Casimir inequalities for the spin-1 Heisenberg chain of linear tetramers

Each cell n ∈ ℤ has spins aₙ, bₙ, cₙ and dₙ of length 1 (ħ = 1), and

H = Σₙ [4 (aₙ·bₙ + cₙ·dₙ) + 2 bₙ·cₙ + dₙ·aₙ₊₁].

Bound the ground-state energy per cell, e, in exact rationals by adding angular momenta.

Bounds and percentage ranges are rounded outwards (lower ends down, upper ends up). The gap and percentages come from the printed bounds.

Averaged over n, let x = ⟨aₙ·bₙ + cₙ·dₙ⟩/2, y = ⟨bₙ·cₙ⟩ and z = ⟨dₙ·aₙ₊₁⟩, so that e = 8x + 2y + z. A block here is two groups of spins, with one coupling inside each and one between them. The pairs in a group of total length A add up to [A(A + 1) − Σs(s + 1)]/2, and groups of lengths A ≥ B have a scalar product in [−B(A + 1), AB]. A block's lowest level, averaged over its images under the lattice's symmetries, is a linear inequality on the means, and a linear program combines these.

Single bonds give x ≥ −2, y ≥ −2 and z ≥ −2, so e ≥ −16 − 4 − 2 = −22.

Blocks of three spins:
- b₁·(a₁ + c₁) ≥ −1×(2 + 1), so x + y ≥ −3 (the last optimum had −4).
- d₁·(c₁ + a₂) ≥ −1×(2 + 1), so x + z ≥ −3 (was −4).
Then e = 5x + 2(x + y) + (x + z) ≥ −10 − 6 − 3 = −19. An optimal point is x = −2, y = −1, z = −1. Such blocks of four, five or six gain nothing in x, y and z alone.

All two-group blocks of up to six among seven consecutive spins (ordered a₁, b₁, c₁, d₁, a₂, …), with 15 unknowns, stay at −19.

From above, take products of blocks in which two groups at full length are coupled to their least total spin. The projection theorem gives the moments, and a bond between blocks has their product. Periods of 1 and 2 cells were searched.
- Single spins, repeated every cell: point a₁, c₁ up and b₁, d₁ down. Then x = −1, y = −1 and z = −1, so e ≤ −11.
- Pairs, repeated every cell: couple a₁ with b₁ to a singlet, so that ⟨a₁·b₁⟩ = −2; likewise c₁ with d₁. Then x = −2, y = 0 and z = 0, so e ≤ −16.
- Up to five spins: nothing lower was found.

Numerically, locally translation-invariant density matrices on 7 spins certify e ≥ −16.960 (0.4 s for the best cluster tried), and a matrix-product state of bond dimension 32 certifies e ≤ −16.899 (0.7 s). The gap between the rational bounds −19 and −16 is 3.00, about 18% of |e| ≈ 16.899. By the numerical bounds, the rational lower bound's own error is 68 to 71% of that gap.

The matrix-product state has x = −1.8827, y = −0.7155 and z = −0.4063 (uncertified). Its excess over −19 is the sum of each inequality's slack times its multiplier:

inequality | slack | multiplier | product
x ≥ −2 | 0.1173 | 5 | 0.5865
x + y ≥ −3 | 0.4018 | 2 | 0.8036
x + z ≥ −3 | 0.7110 | 1 | 0.7110

These products, from the rounded means, add up to 2.1011.

With coupling J on the z bonds, e = 8x + 2y + Jz. The inequalities above give:

J | optimal x, y, z | e ≥
0 to 6 | −2, −1, −1 | −18 − J
6 to 16 | −1, −2, −2 | −12 − 2J